SU(2) electrons at fillings 1/3, 2/3 and 3/2 of a Landau level that is 90% n = 1 and 10% n = 0, with bare Coulomb repulsion

Electrons with two degenerate flavours on the infinite plane are confined to a Landau level that is 90% n = 1 and 10% n = 0, with ν particles per flux quantum. Lengths are in magnetic lengths ℓ, and energies in e²/ℓ. The pair potential is v(r) = 1/r, with transform v̂(k) = 2π/k. The level's form factor is F = 1 − (9/20)x, with x = k². We bound ε, the least interaction energy per particle less the uniform mean field, over all flavour states, in this projected model.

Bounds are rounded outwards: lower ones and their terms down, and upper ones (the trial states' energies) up. Gaps and percentages come from the printed numbers.

The guiding centres Rⱼ have a structure factor s = ⟨|Σⱼ exp(ik·Rⱼ)|²⟩/N ≥ 0, averaged over angles and without the mean density's peak. Write x = k² and [f] = ∫s f exp(−x/2) dx. A particle has on average aₘ = 2ν − 2(−1)ᵐ + [Lₘ] ≥ 0 partners of relative angular momentum m, with Laguerre's Lₘ(x). Swapping a pair's flavours gives −(−1)ᵐ, so the SU(2) generators' structure factor, also nonnegative, has moments [Lₘ]′ = 3 − (3/2)aₘ for even m and −3 + (1/2)aₘ for odd m. Pairs of holes can't be negative in number either, so aₘ ≥ 12 − 12/ν for odd m and 4 − 4/ν for even m. With U = (1 − (9/20)x)²/(2√x), ε = ε₀ + [U]/2, where ε₀ = −½∫U exp(−x/2) dx = −0.44336, rounded down. Since s ≥ 0, any W ≤ U has [W] ≤ [U], and any Y ≥ 0 has [Y] ≥ 0. A certificate is a W whose moment the constraints bound from below. Interval arithmetic proves each inequality for all x > 0.

ν = 1/3.
W = 0.092L₀ + 0.015L₁ + 0.077L₂ + 0.009L₃ = 0.193 − 0.196x + 0.104x²/2 − 0.009x³/6 ≤ U

x | 0.5 | 1 | 2.5 | 4 | 7 | 9.5 | 15
U | 0.4247 | 0.1512 | 0.0049 | 0.1600 | 0.8736 | 1.740 | 4.268
W | 0.1078 | 0.0475 | 0.0046 | 0.1450 | 0.8545 | 1.738 | 3.891

So [W] = 0.29 − 0.386ν + 0.092a₀ + 0.015a₁ + 0.077a₂ + 0.009a₃, and ε ≥ −0.4434 + 0.0806 = −0.3628.

ν = 2/3.
W = 0.061L₀ + 0.066L₂ + 0.005L₃ = 0.132 − 0.147x + 0.081x²/2 − 0.005x³/6 ≤ U

x | 0.5 | 1 | 2.6 | 4 | 7 | 10 | 14.4
U | 0.4247 | 0.1512 | 0.0090 | 0.1600 | 0.8736 | 1.937 | 3.957
W | 0.0685 | 0.0247 | 0.0089 | 0.1387 | 0.8017 | 1.879 | 3.925

So [W] = 0.244 − 0.264ν + 0.061a₀ + 0.066a₂ + 0.005a₃, and ε ≥ −0.44336 + 0.03400 = −0.40936.

ν = 3/2.
W = (1/16)L₀ − 0.00005L₁ + 0.06895L₂ + 0.00615L₃ = 0.13755 − 0.1563x + 0.0874x²/2 − 0.00615x³/6 ≤ U
Y = 0.0002L₀ − 0.0001L₁ + 0.0001L₂ − 0.0001L₃ = 0.0001 + 0.0002x − 0.0002x²/2 + 0.0001x³/6 ≥ 0

x | 0.5 | 1 | 2 | 2.7 | 4 | 7 | 11.8 | 15
U | 0.4247 | 0.1512 | 0.0035 | 0.0141 | 0.1600 | 0.8736 | 2.704 | 4.268
W | 0.0702 | 0.0239 | −0.0085 | 0.0139 | 0.1460 | 0.8332 | 2.694 | 4.166
Y | 0.0002 | 0.0002 | 0.0002 | 0.0002 | 0.0004 | 0.0023 | 0.0159 | 0.0369

So [W] − [Y]′ ≥ 0.03721 + 0.0628(a₀ − 4/3) + 0.0691(a₂ − 4/3) + 0.0062(a₃ − 4), and ε ≥ −0.44336 + 0.01860 = −0.42476.

Upper bounds come from Hartree–Fock states with full flavours and one partly filled. Uniform occupation f of a flavour gives its particles fε₀.

State | ν = 1/3 | ν = 2/3 | ν = 3/2
uniform occupation | −0.147 | −0.2955 | −0.3694
stripes | −0.301 (period 4.8) | −0.3725 (period 4.8) | −0.4091 (period 4.7)
triangular Wigner crystal | −0.321 | −0.3823 (of holes) | −0.4097
triangular crystal of 2-particle bubbles | −0.305 | −0.3743 (of holes) | −0.4110
triangular crystal of 3-particle bubbles | −0.267 | −0.3555 (of holes) | −0.4080

Optimized lower bounds follow, first from the pair constraints up to a given m, and last with one group of them left out.

Constraints | ν = 1/3 | ν = 2/3 | ν = 3/2 | Time
s ≥ 0 alone | −0.444 | −0.4434 | −0.4434 | –
m ≤ 1 | −0.444 | −0.4434 | −0.4434 | 0.06 s
m ≤ 3 | −0.363 | −0.4092 | −0.4245 | 0.08 s
m ≤ 5 | −0.363 | −0.4091 | −0.4245 | 0.09 s
m ≤ 7 | −0.363 | −0.4089 | −0.4244 | 0.1 s
m ≤ 11 | −0.362 | −0.4085 | −0.4244 | 0.2 s
m ≤ 15 | −0.362 | −0.4080 | −0.4244 | 0.2 s
m ≤ 19 | −0.362 | −0.4079 | −0.4244 | 0.3 s
m ≤ 19 without aₘ ≥ 0 | −0.444 | −0.4434 | −0.4244 | –
m ≤ 19 without the flavour channel | −0.362 | −0.4090 | −0.4244 | –
m ≤ 19 without hole pairs | – | – | −0.4434 | –

With gaps relative to the best trial energy:
At ν = 1/3, −0.362 ≤ ε ≤ −0.321 (13%); at maximal polarization, the pair constraints of the one partly filled flavour give ε ≥ −0.361.
At ν = 2/3, −0.4079 ≤ ε ≤ −0.3823 (6.7%); at maximal polarization, the pair constraints of the one partly filled flavour give ε ≥ −0.4017.
At ν = 3/2, −0.4244 ≤ ε ≤ −0.4110 (3.3%); at maximal polarization, the pair constraints of the one partly filled flavour give ε ≥ −0.4228.

The first amplitudes at the relaxations' optima are uncertified, and 0 means under 0.0005.

m | 0 | 1 | 2 | 3 | 4 | 5 | 6 | 7
pseudopotential Vₘ | 0.622 | 0.441 | 0.433 | 0.310 | 0.261 | 0.231 | 0.209 | 0.193
ν = 1/3: aₘ with pair constraints | 0 | 0 | 0 | 0 | 0.49 | 5.36 | 0.12 | 0
in the best trial state | 0 | 0.28 | 0 | 1.40 | 0 | 2.08 | 0 | 1.52
ν = 2/3: aₘ with pair constraints | 0 | 2.17 | 0 | 0.26 | 4.09 | 1.54 | 0 | 2.78
in the best trial state | 0 | 2.14 | 0 | 2.70 | 0 | 3.04 | 0 | 2.76
ν = 3/2: aₘ with pair constraints | 1.33 | 4.31 | 1.33 | 4.00 | 2.54 | 4.99 | 1.33 | 4.00